A Delsarte–Yudin test of the axes through an extended cyclic code of length 74 and dimension 10 over GF(2) as a ground state of 1/(r² + 1)² on ℝP⁷³

N = 512 undirected axes in ℝ⁷⁴ act as classical particles. Two at an angle θ have the distance r = sin θ. The energy E sums 1/(r² + 1)² over all 130816 pairs, and E₀ is its minimum. The candidate is the axes through the sequences of length 73 over GF(2) that obey the linear recurrence with characteristic polynomial z¹⁰ + z⁹ + z² + 1, each followed by its sum, with each symbol replaced by ±1 and the whole vector normalized.

Bounds are rounded outwards (lower ones down, upper ones up). Unlike other decimals, differences from a bound (also as percentages) use its printed value.

Words that differ in w places have the inner product 1 − (1/37)w. The code is linear, and listing it gives each word's partners as 73 at w = 28, 219 at w = 34, 219 at w = 36, 219 at w = 38, 219 at w = 40, 73 at w = 46, 1 at w = 74. Opposite points share an axis, so the counts at ± each inner product are added and halved.

With t = cos²θ, a pair has f(t) = 1/(2 − t)². The zonal polynomials of ℝP⁷³ are P₁ = (74t − 1)/73, P₂ = (1976t² − 152t + 1)/1825, P₃ = (34112t³ − 6240t² + 234t − 1)/28105, P₄ = (451328t⁴ − 146944t³ + 13120t² − 320t + 1)/317185, P₅ = (4964608t⁵ − 2482304t⁴ + 394912t³ − 22960t² + 410t − 1)/2854665, … Decimals are calculated from unrounded values, and then rounded.
t | partners n | f | P₁ | P₂ | P₃ | P₄ | P₅
1/1369 | 219 | 0.2501827 | −35/2701 | 0.00048768 | −2.9617×10⁻⁵ | 2.4377×10⁻⁶ | −2.4963×10⁻⁷
9/1369 | 219 | 0.2516517 | −19/2701 | 4.7196×10⁻⁵ | 9.9040×10⁻⁶ | −1.8210×10⁻⁶ | 2.8400×10⁻⁷
81/1369 | 73 | 0.2654751 | 125/2701 | −0.00058954 | −6.8813×10⁻⁵ | 9.7454×10⁻⁶ | −7.5042×10⁻⁷
So E/N = ½ Σ n f = 64.64071. The candidate's structure factors S_k = 1 + Σ n P_k are S₁ = 0, S₂ = 1.0741, S₃ = 0.99066, S₄ = 1.0008, S₅ = 0.99995, so it's a 1-design. Any configuration's S_k are sums of squares, and for h = Σ c_k P_k,
2E/N = 512c₀ − h(1) + Σ n (f − h) + Σ_(k≥1) c_k S_k.
A bound needs h ≤ f and c₁, c₂, … ≥ 0.

Interpolating f at its own 1/1369, 1/1369, 9/1369, 9/1369, 81/1369, 81/1369 gives Newton coefficients 0.2501827, 0.2502741, 0.1885087, 0.1261484, 0.08171109, 0.05071282, and h = 0.2534829 + 0.2618077 P₁ + 0.1967351 P₂ + 0.1273828 P₃ + 0.07261567 P₄ + 0.02916003 P₅. It proves E₀/N ≥ 64.4210, and misses the candidate by (c₂S₂ + c₃S₃ + c₄S₄ + c₅S₅)/2 ≈ 0.220.

With S₁ = 0 the 511 partners have the mean t = 3/259, so Jensen's inequality suggests a tangent nearby. At t = 1/86, f = 7396/29241 and f′ = 0.2544117, so the tangent is h = 0.2534122 + 0.2509737 P₁. The slack f − h = (7396/5000211)(t − 1/86)²(515 − 172t)/(2 − t)² is nonnegative on [0, 1). Hence E₀/N ≥ (512c₀ − h(1))/2 ≈ (512 × 0.2534122 − 0.5043859)/2, and
64.6213 ≤ E₀/N ≤ 64.6408.

These bounds differ by 0.0195, which is 16% of the 0.124 saved over random positions. Of the slack, 12.8% comes from t = 1/1369, 2.8% from t = 9/1369 and 84.4% from t = 81/1369.